Strictly correlated electrons in As⁴⁺ 1s² (2s,2p)⁸ (3s,3p)⁸ 3d¹⁰ (4s,4p)¹

In the continuum and atomic units, As⁴⁺ is given a spherical model density ρ by Slater's rules, with ζ rounded to two decimals. Each shell's radial distribution is ∝ r²ⁿ exp(−2ζr): 1s² has n = 1, ζ = 33 − 0.3 = 32.7; (2s,2p)⁸ has n = 2, ζ = (33 − 7·0.35 − 2·0.85)/2 → 14.43; (3s,3p)⁸ has n = 3, ζ = (33 − 7·0.35 − 8·0.85 − 2)/3 → 7.25; 3d¹⁰ has n = 3, ζ = (33 − 9·0.35 − 18)/3 → 3.95; (4s,4p)¹ has n = 3.7, ζ = (33 − 18·0.85 − 10)/3.7 → 2.08. Pairs at distance d repel with w = 1/d. V is the least mean repulsion of any plan, a joint distribution of the 29 positions with density ρ.

Bounds on V and on integrals are rounded outwards (lower ones down, upper ones up), and percentages come from the printed numbers unless stated otherwise. The tangent's constant term is rounded down, and each ⟨1/r⟩_k is rounded up.

Per electron, the shells have
shell | ⟨1/r⟩ | ⟨r⟩ | ⟨r²⟩ | mean 1/d with itself and later shells
1s | 32.7 | 0.0459 | 0.00281 | 20.44, 7.064, 2.416, 1.317, 0.5622
2sp | 7.21 | 0.173 | 0.0360 | 5.242, 2.373, 1.314, 0.5622
3sp | 2.42 | 0.483 | 0.266 | 1.872, 1.241, 0.5613
3d | 1.32 | 0.886 | 0.897 | 1.020, 0.5505
4sp | 0.562 | 2.02 | 4.56 | 0.4475
The Hartree energy is U = ½∬ρρ/d ≈ 2·20.44 + 16·7.064 + 16·2.416 + 20·1.317 + 2·0.5622 + 32·5.242 + 64·2.373 + 80·1.314 + 8·0.5622 + 32·1.872 + 80·1.241 + 8·0.5613 + 50·1.020 + 10·0.5505 + 0.5·0.4475 ≈ 869.7. The unrounded terms give 869.684, which is used below.

For a closed-form bound, project each position stereographically to a unit vector X in four dimensions, with r = 0.25 on the equator. Then 1/d = cc′/|X − X′| for c² = 0.5/(0.0625 + r²). By its tangent in |X − X′|² near 1.45², 1/|X − X′| is at least 0.7064 + 0.328 X·X′. The pair sums are squares of Σc and ΣcX less self-terms, and a mean square is at least the squared mean. With ∫ρc ≥ 44.26, ∫ρc² ≤ 84.55 and |∫ρcX| ≥ 1.73, this gives V ≥ ½[0.7064(44.26² − 84.55) + 0.328(1.73² − 84.55)] ≥ 648.

A simple plan puts electron k in the k-th concentric shell of unit charge, in a random direction. By Newton's theorem it sees the inner ones as central charges, so V ≤ Σ(k − 1)⟨1/r⟩_k ≤ 1·19.4 + 2·12.6 + 3·9.50 + 4·7.84 + 5·6.71 + 6·5.86 + 7·5.14 + 8·4.52 + 9·3.96 + 10·3.46 + 11·3.04 + 12·2.71 + 13·2.44 + 14·2.23 + 15·2.05 + 16·1.89 + 17·1.75 + 18·1.63 + 19·1.51 + 20·1.41 + 21·1.30 + 22·1.21 + 23·1.12 + 24·1.02 + 25·0.926 + 26·0.825 + 27·0.701 + 28·0.482 ≤ 803.

Upper bounds. The mean number N(r) within r is 1, 2, … at r = 0.0394, 0.0670, 0.0939, 0.117, 0.139, 0.160, 0.183, 0.208, 0.237, 0.271, 0.309, 0.350, 0.391, 0.431, 0.470, 0.510, 0.552, 0.594, 0.640, 0.688, 0.741, 0.800, 0.865, 0.939, 1.03, 1.14, 1.30, 1.61. Cut ρ into 2900 thin shells of equal weight, deal them into 100 equally likely configurations, optimize each one's angles and rotate it at random. Placing electrons at N(r) = t, 1 + t, 2 + t, … for 0 < t < 1 gives V ≤ 733.27, the zigzag t, 2 − t, 2 + t, 4 − t, 4 + t, … gives 731.81, and annealing the deal gives 731.58 (28 s).

Lower bounds. Suppose w ≥ g = u(r) + u(r′) + Σ_{l≤L} K_l(r, r′) P_l(cos θ) at all radii and mutual angles θ, where each kernel K_l is positive semidefinite. Summed over all pairs and self-pairs, its term is a sum of squared multipole moments, which average at least those of ρ (zero for l > 0). So V ≥ 28∫ρu + ½∬ρρK₀ − ½Σ∫ρK_l(r, r). A semidefinite program finds g in 22 radial splines, and interval arithmetic checks it everywhere, lowering it slightly where needed. Gaps to the best plan are relative to U − V ≈ 138:
L | unknowns | V ≥ | gap | time | g at r = r′ = 0.45
0 | 253 | 567.70 | 119% | 9 s | 1.11
1 | 506 | 700.32 | 23% | 19 s | 1.57 + 0.69 cos θ
2 | 759 | 722.25 | 6.8% | 21 s | 1.71 + 0.90 cos θ + 0.30 P₂
3 | 1012 | 729.72 | 1.3% | 22 s | 1.81 + 1.08 cos θ + 0.51 P₂ + 0.18 P₃
4 | 1265 | 730.84 | 0.54% | 27 s | 1.84 + 1.15 cos θ + 0.60 P₂ + 0.24 P₃ + 0.06 P₄
6 | 1771 | 730.96 | 0.45% | 39 s | 1.85 + 1.17 cos θ + 0.63 P₂ + 0.27 P₃ + 0.08 P₄ + 0.01 P₅
8 | 2277 | 731.00 | 0.42% | 70 s | 1.85 + 1.17 cos θ + 0.63 P₂ + 0.28 P₃ + 0.08 P₄ + 0.01 P₅
Terms of g under 0.005 in size are left out.

So 731.00 ≤ V ≤ 731.58, and rounding outwards, −138.69 ≤ V − U ≤ −138.10. What follows is uncertified. In the best plan, multipole fluctuations account for 3% of the unrounded gap (l = 1), 6% (l = 2), 5% (l = 3), 5% (l = 4), 4% (l = 5), 3% (l = 6) and 3% (l = 7). The rest is any other l, w − g on the plan's pairs, and discretization. The point-charge-plus-continuum model of V − U, −1.451∫ρ^(4/3) + 0.005317∫|∇ρ|²/ρ^(4/3) ≈ −143.95 + 5.78 = −138.17, lies inside that bracket.

The bound's derivative approximates the Kantorovich potential v = δV/δρ; a trap −v would balance the repulsion. The last three columns are averages over the best plan, for an electron at r and for the count within r:
r | N(r) | ρ | v − v(2.6) | r² × outward force | distance to nearest neighbour | count's variance
0.017 | 0.21 | 7417 | 103 | 0.05 | 0.083 | 0.2
0.029 | 0.60 | 3534 | 101 | 0.20 | 0.074 | 0.2
0.11 | 3.68 | 289 | 78.5 | 2.89 | 0.11 | 0.3
0.18 | 6.89 | 105 | 64.4 | 5.54 | 0.15 | 0.2
0.27 | 9.98 | 30 | 51.7 | 8.45 | 0.22 | 0.6
0.39 | 12.98 | 13 | 40.4 | 11.66 | 0.32 | 1.0
0.51 | 15.99 | 7.6 | 32.6 | 14.53 | 0.38 | 0.4
0.65 | 19.22 | 4.0 | 25.9 | 17.29 | 0.49 | 0.9
0.81 | 22.17 | 1.9 | 20.3 | 19.89 | 0.57 | 1.0
1.1 | 25.67 | 0.56 | 13.3 | 23.09 | 0.72 | 1.1
1.9 | 28.40 | 0.021 | 3.81 | 26.34 | 1.4 | 0.3
2.6 | 28.81 | 0.0040 | 0 | 27.05 | 2.0 | 0.2

How closely the rounded series for g follow w at r = r′ = 0.45:
θ | w | L = 1 | L = 2 | L = 4 | L = 8
15° | 8.51 | 2.24 | 2.85 | 3.72 | 3.83
30° | 4.29 | 2.17 | 2.68 | 3.29 | 3.35
45° | 2.90 | 2.06 | 2.42 | 2.74 | 2.75
60° | 2.22 | 1.92 | 2.12 | 2.22 | 2.21
75° | 1.83 | 1.75 | 1.82 | 1.82 | 1.82
90° | 1.57 | 1.57 | 1.56 | 1.56 | 1.57
105° | 1.40 | 1.39 | 1.36 | 1.39 | 1.40
120° | 1.28 | 1.23 | 1.22 | 1.28 | 1.28
150° | 1.15 | 0.97 | 1.12 | 1.14 | 1.14
180° | 1.11 | 0.88 | 1.11 | 1.11 | 1.10

Each program's dual is a relaxed pair distribution. In any plan 29 + 2⟨Σ_{i<j} P_l(cos θ)⟩ is a mean square, but these distributions need to keep it nonnegative only for l ≤ L:
l | L = 1 | L = 2 | L = 4 | L = 8 | plan
1 | 0.1 | 0.3 | 0.2 | 0.2 | 0.1
2 | −362 | 0.6 | 2.3 | 2.3 | 1.8
3 | 68 | −346 | 2.8 | 3 | 3
4 | 309 | 278 | 4 | 6 | 8
5 | −18 | 4 | −70 | 25 | 17
6 | −185 | 249 | 163 | 110 | 102